Proving the ground-state spin of a tetrahedron of two-orbital ions with seven electrons as the crystal field varies

The cluster has eight orbitals and seven electrons, with model parameters in eV:
- ions A, B, C and D: orbitals a and b at ε = 0, with b raised by 0.5; U = 5, J = 0.8
Each atom has Σ εᵢnᵢ + U Σ nᵢ↑nᵢ↓, plus Kanamori's (U − 5J/2)nᵢnⱼ − 2J Sᵢ·Sⱼ + J(c†ᵢ↑c†ᵢ↓cⱼ↓cⱼ↑ + h.c.) for each pair of its orbitals. The hopping −t Σσ (c†ᵢσ cⱼσ + h.c.) has t = 1 for A(a)–B(a), B(a)–C(a), C(a)–D(a), A(a)–D(a), A(a)–C(a) and B(a)–D(a); t = 0.5 for A(b)–B(b), B(b)–C(b), C(b)–D(b), A(b)–D(b), A(b)–C(b) and B(b)–D(b).

Let H(λ) be this Hamiltonian with λ eV added to the levels of A(b), B(b), C(b) and D(b). E(S) is the finite model's lowest energy with seven electrons and total spin S. Which spin is lowest at each point of 0.5 ≤ λ ≤ 5?

Lower bounds are rounded down, intervals where the spin is proved are rounded inwards, and those that contain a crossing outwards. Percentages come from the printed intervals.

Values on a grid prove nothing in between, but each E is a minimum of functions linear in λ, and so is concave. It therefore lies above the chord through any two lower bounds, between their points, and below the straight line ⟨H(λ)⟩ of any one trial state, whose slope is that state's occupation of the raised orbitals. The lower bounds below come from verified Cholesky factorizations (the numbers of multiplets are 2352 for S = 1/2 and 1344 for S = 3/2; 22 s in all), and the lines from the lowest state at each point, rounded upwards.

λ | E(1/2) ≥ | line above E(1/2) | E(3/2) ≥ | line above E(3/2) | other spins ≥
0.5 | 7.8138 | 6.3131 + 3.0016λ | 8.0891 | 6.5872 + 3.004λ | 8.8278
1 | 9.3141 | 6.3148 + 2.9995λ | 9.3567 | 7.3142 + 2.0426λ | 10.2605
1.2 | 9.9139 | 6.3162 + 2.9982λ | 9.7644 | 7.3225 + 2.0351λ | 10.6692
2 | 11.6716 | 7.6114 + 2.0302λ | 11.3852 | 7.3464 + 2.0195λ | 12.2923
3 | 13.6462 | 10.5016 + 1.0483λ | 13.4001 | 7.3657 + 2.0116λ | 14.3087
3.28 | 13.7221 | 13.3935 + 0.1003λ | 13.7211 | 10.3026 + 1.0423λ | 14.8721
3.3 | 13.7241 | 13.4002 + 0.0982λ | 13.7419 | 10.3043 + 1.0418λ | 14.9123
5 | 13.8211 | 13.6451 + 0.0353λ | 15.4892 | 10.3957 + 1.0188λ | 18.3261

The lines above E(1/2) from λ = 3.3 and 5 meet at λ ≈ 3.8935, at a height of 13.7825. The nearest rival chord, under E(3/2), is at 14.3519 there and clears both ends too, so S = 1/2 on that whole interval. Between λ = 1 and 1.2, the chord under E(3/2) minus the line 6.3148 + 2.9995λ above E(1/2) goes from 0.0424 to −0.1498, which gives S = 1/2 from 1 up to 1.0441. Between λ = 1.2 and 1, the chord under E(1/2) minus the line 7.3225 + 2.0351λ above E(3/2) goes from 0.14928 to −0.0435, which gives S = 3/2 from 1.2 down to 1.046. The points were chosen one at a time, each near the middle of a long stretch that was still open. Using every interval's chords and the lines from its two ends, they decide this much:

point added | proved | share of the range left open
0.5 and 5 | S = 1/2 on (0.5, 0.7) and (3.97, 5) | 73%
2 | S = 1/2 on (0.5, 0.84) and (3.75, 5); S = 3/2 on (1.49, 2.21) | 49%
3 | S = 1/2 on (0.5, 0.84) and (3.35, 5); S = 3/2 on (1.49, 3.2) | 18%
1.2 | S = 1/2 on (0.5, 0.95) and (3.35, 5); S = 3/2 on (1.05, 3.2) | 5.6%
3.3 | S = 1/2 on (0.5, 0.952) and (3.284, 5); S = 3/2 on (1.046, 3.276) | 2.3%
1 | S = 1/2 on (0.5, 1.0441) and (3.2831, 5); S = 3/2 on (1.0447, 3.2768) | 0.15%
3.28 | S = 1/2 on (0.5, 1.0441) and (3.2813, 5); S = 3/2 on (1.0447, 3.2808) | 0.024%

The doublet and the quartet cross somewhere in 1.0441 ≤ λ ≤ 1.0447. At λ = 1 their lines' slopes are 2.9995 and 2.0426, so raising λ favours the quartet. The quartet and the doublet cross somewhere in 3.2808 ≤ λ ≤ 3.2813. At λ = 3.28 their lines' slopes are 1.0423 and 0.1003, so raising λ favours the doublet.